³¹P in the s1/2–d3/2 shell model with pairing and quadrupole forces, spin 1/2

³¹P is modelled as one proton and two neutrons outside an inert ²⁸Si core, in the finite basis of the orbits 1s1/2 and 0d3/2 at ε = 0 and 1.3 MeV. They interact only through isovector pairing of time-reversed states, with G = 0.6 MeV (so that a J = 0 pair in one orbit gains (j + ½)G), and the force −0.12 MeV·(r₁r₂/b²)² P₂(cos θ₁₂) between distinct nucleons, for oscillator orbitals of length b. Bound E, the lowest of the 6 levels with spin I = 1/2.

After allowing for any numerical error, bounds are rounded outwards (lower ones down, upper ones up). Gaps come from the printed numbers.

Diagonal elements of the interaction V, in MeV:
s1/2–s1/2, J = 0, 1: −0.60, 0
s1/2–d3/2, J = 1, 2: −0.24, −0.05 (T = 0) and 0.24, 0.05 (T = 1)
d3/2–d3/2, J = 0…3: −1.49, −0.06, 0.18, −0.06
Between J = 0 pairs in s1/2, d3/2, V ≈ [−0.60, −1.19; −1.19, −1.49].

Average over all determinants of protons (s1/2)¹, neutrons (s1/2)². Pair counts times means of the unrounded V, isospin 0 then 1, are 1.5·0 + 1.5·(−0.600) for s1/2–s1/2. With Σε = 0, this centroid, taken without regard to spin, is −0.90.

H is the sum over 3 pairs of V + (ε₁ + ε₂)/2, whose lowest eigenvalues, with their (J, T), are at least −1.603 (0, 1), −0.023 (1, 0), 0.299 (1, 0) and 0.601 (2, 0). So E ≥ 3·(−1.603) ≥ −4.81.

Minimizing ⟨H⟩ over two-body density matrices that obey necessary conditions gives a lower bound. Coupled to good angular momentum, the matrix has 15 entries, with ⟨I²⟩ = 3/4 and ⟨T²⟩ ≥ 3/4. D, Q and G require ⟨O†O⟩ ≥ 0 for O = aa, a†a† and a†a, and T1 and T2 require ⟨O†O + OO†⟩ ≥ 0 for a†a†a† and a†a†a, in blocks labelled by the rank and isospin of O. Where a row's optimum clearly violates a block not yet imposed, one is named.
conditions | blocks, largest size | E ≥ | gap | violated eigenvalue | time
D | 6, 3 | −3.10 | 172% | G(1, 0): −0.45 | 10 ms
DQ | 12, 3 | −3.10 | 172% | G(1, 0): −0.45 | 10 ms
DG | 14, 4 | −2.23 | 64% | T2(3/2, 1/2): −0.025 | 20 ms
DQG | 20, 4 | −2.23 | 64% | T2(3/2, 1/2): −0.025 | 20 ms
+T1 | 27, 5 | −2.23 | 64% | T2(3/2, 1/2): −0.025 | 30 ms
+T2 | 36, 17 | −2.10 | 48% | – | 60 ms
From above, diagonalization (21 states, 6 ms) gives −1.71. So −2.10 ≤ E ≤ −1.71 MeV, with the lower bound from the +T2 row, whose own certificate isn't printed. Gaps to that upper bound are shares of 0.81 MeV, the trial state's gain below the centroid.

In the trial state, the DQG certificate's squares make up its gap of 0.52 MeV (G 80%, D 20%). Of its 8 G blocks, these matter most. Listed, from unrounded values, are the lowest eigenvalue at the DQ optimum, the MeV lost if the block is dropped, its squares' value in the trial state, and the main transitions in its leading square.
block | eigenvalue | loss | value | transitions
(1, 0) | −0.45 | 0.31 | 0.27 | 73% d3/2→s1/2, 16% s1/2→d3/2, 6% d3/2→d3/2
(2, 0) | −0.11 | 0.16 | 0.13 | 83% d3/2→s1/2, 17% s1/2→d3/2
(3, 0) | −0.01 | 0.0086 | 0.01 | 100% d3/2→d3/2

The orbits' occupations (uncertified), and the number of pairs in the fullest J = 0 isotriplet:
optimum | s1/2 | d3/2 | pairs
DQ | 1.80 | 1.20 | 2.45
DQG | 2.20 | 0.80 | 1.75
+T1 | 2.20 | 0.80 | 1.75
+T2 | 2.20 | 0.80 | 1.69
diagonalization | 2.53 | 0.47 | 1.38

The lowest level of each of these spins, with the same H, has these two lower bounds and upper bound:
I | DQG | +T2 | E ≤
1/2 | −2.23 | −2.10 | −1.71
3/2 | −1.71 | −1.29 | −0.29
5/2 | −0.20 | 0.23 | 1.32
7/2 | 2.52 | 2.55 | 2.56
Above the I = 1/2 level, I = 3/2 lies at 0.42 to 1.81, I = 5/2 lies at 1.94 to 3.42 and I = 7/2 lies at 4.26 to 4.66 MeV.